Pairing of 16 active neutrons in the orbits above ¹³²Sn: quasi-spin bounds

Above a frozen core, the model keeps four levels (f7/2, p3/2, p1/2, h9/2) at ε = 0, 0.9, 1.4, 1.6 MeV, with room for Ω = 4, 2, 1, 5 time-reversed pairs. All 16 neutrons are paired (seniority 0). With p_j pairs in level j, and S₊ = Σ S_j₊ creating a pair in any state,
H = 1.8 p₂ + 2.8 p₃ + 3.2 p₄ − G S₊S₋, G = 0.6 MeV.
Bound the lowest energy E in this sector.

Bounds are rounded outwards (lower ones down, upper ones up), and the terms that go into them to the safe side. Gaps come from the printed numbers, unless stated otherwise.

The levels are quasi-spins 2, 1, 1/2, 5/2, with S_j₊S_j₋ = p_j(Ω_j − p_j + 1). The Fermi sea p = (4, 2, 1, 1) gives E ≤ 9.6 − 0.6·(4·1 + 2·1 + 1·1 + 1·5) = 2.4. The total quasi-spin is ≤ 6, so its Casimir gives S₊S₋ ≤ 8·5 = 40 and E ≥ 9.6 − 0.6·40 = −14.4. The state φ that attains 40 fills each level to 2/3, and has energy (2/3)·22.4 − 24 ≤ −9.06.

Pair vibrations (RPA). Close the lowest two levels, with six pairs and energy 3.6. Let b = S_j₋/√Ω_j above and S_j₊/√Ω_j below. Then b†b is at most the number of excitations and [b, b†] ≤ 1, so Bogoliubov's sum of squares for true bosons, if stable, still bounds H from below. Give the bosons the coupling 0.068, and bound the other 0.532 of G by the Casimir. The modes solve
4/z + 2/(z − 1.8) + 1/(2.8 − z) + 5/(3.2 − z) = 1/0.068.
At z = 2.485 the left side is at most 1.610 + 2.920 + 3.175 + 6.994 < 1/0.068, so this chemical potential is stable, and the roots below that are ≤ 0.288 and 2.091. Their shifts from the closed levels give the zero-point energy, and the two extra pairs count at the chemical potential, so E ≥ 3.6 + 2·2.485 − (0.288 − 0) − (2.091 − 1.8) − 0.532·40 ≥ −13.29.

Schur complement. The state φ draws 8 of 12 places without replacement, so its energy variance is (8·4/11)·[65.52/12 − (22.4/12)²] ≤ 5.748. Orthogonal to φ the quasi-spin is ≤ 5, so S₊S₋ ≤ 7·4 and H ≥ 9.6 − 0.6·28 = −7.2. With φ's energy rounded down, the lower root of (−9.067 − E)(−7.2 − E) = 5.748 gives E ≥ −10.71.

Barta. No off-diagonal element of H is positive, so E is at least the least local energy Hψ/ψ of any ψ > 0. With the amplitude Π x_j^p_j on each placement of the 8 pairs, Hψ/ψ = Σ 2ε_j p_j − G[8 + (Σ p_j/x_j)(Σ (Ω_j − p_j) x_j)]. For x = 1, 0.811, 0.7, 0.656, the five lowest of the 21 fillings p and the highest are
(4, 0, 0, 4): 12.8 − 0.6·(8 + 10.0976·2.978) ≥ −10.043
(0, 2, 1, 5): 22.4 − 0.6·(8 + 11.51662·4) ≥ −10.040
(4, 2, 0, 2): 10 − 0.6·(8 + 9.5149·2.668) ≥ −10.032
(4, 2, 1, 1): 9.6 − 0.6·(8 + 9.4191·2.624) ≥ −10.030
(2, 0, 1, 5): 18.8 − 0.6·(8 + 11.050523·3.622) ≥ −10.015
(2, 2, 1, 3): 16 − 0.6·(8 + 10.4679·3.312) ≥ −9.602
So E ≥ −10.043.

Two-level pieces. Write H as a sum of three pieces, each with one step of the spectrum and a share of G, so that E is at least the sum of their minima. With q pairs above level k, a piece is tridiagonal in q, for two quasi-spins that Perron–Frobenius makes maximal.
k | piece | quasi-spins | q | lowest ≥
1 | 1.8 q − 0.312 S₊S₋ | 2, 4 | 4 to 8 | −3.398
2 | 1 q − 0.204 S₊S₋ | 3, 3 | 2 to 6 | −4.456
3 | 0.4 q − 0.084 S₊S₋ | 7/2, 5/2 | 1 to 5 | −2.142
Piece 1 has diagonal (−0.288, 0.888, 3.312, 6.984, 11.904) and off-diagonal −0.312·(√80, √108, √84, √32). Shifted by 3.398, its pivots are 3.11, 1.78, 0.810, 0.291, 4.6 > 0.
Piece 2 has diagonal (−1.264, −1.488, −0.896, 0.512, 2.736) and off-diagonal −0.204·(√72, √120, √120, √72). Shifted by 4.456, its pivots are 3.19, 2.03, 1.10, 0.424, 0.13 > 0.
Piece 3 has diagonal (−0.608, −0.88, −0.816, −0.416, 0.32) and off-diagonal −0.084·(√56, √108, √120, √80). Shifted by 2.142, its pivots are 1.53, 1.00, 0.567, 0.233, 0.044 > 0.
Summing all three, E ≥ −9.996.

The projected BCS state (S₁₊ + 0.79 S₂₊ + 0.68 S₃₊ + 0.64 S₄₊)⁸|0⟩/8! has a squared norm of about 10.0, the t⁸ coefficient of (1 + t)⁴ (1 + 0.6241 t)² (1 + 0.4624 t) (1 + 0.4096 t)⁵. It has ⟨p⟩ ≈ 3.13, 1.37, 0.610, 2.89 and, from unrounded values, Σ 2ε_j⟨p_j⟩ ≤ 13.41299 and ⟨S₊S₋⟩ ≥ 38.74355, so E ≤ 13.41299 − 0.6·38.74355 ≤ −9.8331. Barta's least and greatest local energies Hψ/ψ for a converged ψ > 0 (21 components, 10 ms) give −9.8339 ≤ E ≤ −9.8338, with ⟨p⟩ ≈ 3.13, 1.37, 0.611, 2.90. That upper bound is a gain of 12.2338 MeV on the sea, of which this projected state misses 0.0057%.

The column G = 0.6 gives the gap from each lower bound above to −9.8338, as a share of that gain. The other two use their own gains, and retuned, unrounded bounds.
method | G = 0.15 | G = 0.6 | G = 2.4 | time
Casimir | 213% | 37% | 8.3% | <1 ms
bosons | 130% | 28% | 6.5% | 70 ms
Schur | 169% | 7.2% | 0.072% | <1 ms
Barta | 18% | 1.7% | 0.10% | 20 ms
two-level pieces | 27% | 1.3% | 0.067% | 30 ms